Positive kernels for the spin-3/2 chain with Heisenberg couplings 2/(r(r + 1)) and short-range Ising bonds

Each site n ∈ ℤ has a spin Sₙ of length 3/2 (ħ = 1), and

H = Σₙ Σᵣ J(r) Sₙ·Sₙ₊ᵣ + Σₙ [−0.5 SᶻₙSᶻₙ₊₁],

with J(r) = 2/(r(r + 1)) for every r ≥ 1. Bound the ground-state energy per site, e, with no cut-off on the range.

Bounds are rounded outwards (lower ones down, upper ones up), and each term of a lower bound, such as the self-energy, is rounded down. Gaps and percentages come from the printed numbers.

For a block of ℓ adjacent spins with total spin T, let Q(ℓ) = T² ≥ 0. Summed over positions, it holds each pair at distance r < ℓ with weight 2(ℓ − r), and each Sₙ² with weight ℓ. Since J = 1, 1/3, 1/6, 1/10, 1/15, 1/21, … is convex, the numbers a(ℓ) = [J(ℓ − 1) − 2J(ℓ) + J(ℓ + 1)]/2 are positive: a(4) = 1/60, a(5) = 1/140, a(6) = 1/280, a(7) = 1/504, …. Per site, the sum of a(ℓ)Q(ℓ) over ℓ ≥ 4 is ½G(0) Sₙ² + Σᵣ G(r) Sₙ·Sₙ₊ᵣ, where G equals J for r ≥ 3 and continues inwards along a straight line, G(2) = 7/30, G(1) = 3/10 and G(0) = 11/30. G is called a positive kernel because this operator is nonnegative. Odd blocks have half-integer spin and Q ≥ 3/4, so it is even at least (3/4)[a(5) + a(7) + …] ≥ 0.0080.

Taking that operator out of H leaves J − G = 7/10 at r = 1 and 1/10 at r = 2, the short-range terms, and the self-energy −(11/60) Sₙ² = −11/16. Apart from that constant, this is the sum of the translates of

K = (7/20) (S₁·S₂ + S₂·S₃) + (1/10) S₁·S₃ − (1/4) (Sᶻ₁Sᶻ₂ + Sᶻ₂Sᶻ₃),

and so at least K's lowest level per site. The sectors of K begin at −1.63085 for total Sᶻ = ±½ (12 states), −1.458 for ±3/2 (10), −1.013 for ±5/2 (6), −0.296 for ±7/2 (3) and 0.675 for ±9/2 (1). So e ≥ −1.6309 − 0.6875 + 0.008 = −2.3104.

A matrix-product state of bond dimension 24, with blocks of over 49 spins bounded piecewise by Cauchy–Schwarz, gives e ≤ −2.101. It has ⟨Q(4)⟩ = 2.76, ⟨Q(5)⟩ = 4.46, ⟨Q(6)⟩ = 3.40, ⟨Q(7)⟩ = 4.92 and ⟨Q(12)⟩ = 5.09. Its Σ a(ℓ)[⟨Q(ℓ)⟩ − min Q(ℓ)] over 4 ≤ ℓ ≤ 49 is 0.113, which is 54% of the gap from −2.101 down to −2.3104.

Using only blocks with ℓ ≥ 6 gives G(0), …, G(4) ≈ 0.1619, 0.1429, 0.1238, 0.1048, 0.0857, so J − G ≈ 0.8571, 0.2095, 0.0619, 0.0143. Sharing each remaining term unevenly among its copies on five spins gives

K = 0.1 S₁·S₂ + 0.32855 S₂·S₃ + 0.32855 S₃·S₄ + 0.1 S₄·S₅ + 0.05 S₁·S₃ + 0.1095 S₂·S₄ + 0.05 S₃·S₅ + 0.03095 S₁·S₄ + 0.03095 S₂·S₅ + 0.0143 S₁·S₅ − 0.25 Sᶻ₂Sᶻ₃ − 0.25 Sᶻ₃Sᶻ₄.

The lowest sectors of K begin at −1.8837 for total Sᶻ = ±½, −1.846 for ±3/2, −1.718 for ±5/2 and −1.454 for ±7/2. So e ≥ −1.8837 − 0.3036 (self-energy) + 0.0027 (odd blocks) − 0.0004 (rounding of the couplings) = −2.185.

Below, couplings that fit in a cluster are bounded by minimizing over density matrices with equal left and right marginals. The longer ones are each set to their least value, −3.75 J(r), or absorbed in a kernel that equals J at those distances. It is the straight line, or an optimized one that may hold any squares of weighted sums of 25 adjacent spins and reweight the odd blocks. A gap is the distance to −2.101 as a fraction of |e| ≈ 2.101.

spins | ΣJ beyond the cluster | bond by bond | gap | straight line | gap | optimized | gap | its time
3 | 0.67 | −4.640 | 121% | −2.303 | 9.6% | −2.265 | 7.8% | 0.2 s
4 | 0.50 | −4.282 | 104% | −2.247 | 6.9% | −2.216 | 5.5% | 0.6 s
5 | 0.40 | −3.616 | 72% | −2.180 | 3.8% | −2.165 | 3.0% | 28 s

Altogether −2.165 ≤ e ≤ −2.101. The lower bound comes from the table's optimized entry for five spins, by a separate certificate that is not printed. On five spins the optimized kernel leaves a gap of 0.064, 24 times smaller than the 1.515 from bounding far bonds one by one. The kernels there, and the uncertified means of Sₙ·Sₙ₊ᵣ, are:

r | J | straight-line G | optimized G | mean with the optimized G | in the trial state
0 | – | 0.162 | 0.134 | – | –
1 | 1.0 | 0.143 | 0.124 | −2.815 | −2.759
2 | 0.33 | 0.124 | 0.111 | 2.094 | 1.912
3 | 0.17 | 0.105 | 0.097 | −2.081 | −1.663
4 | 0.10 | 0.086 | 0.083 | 2.064 | 1.484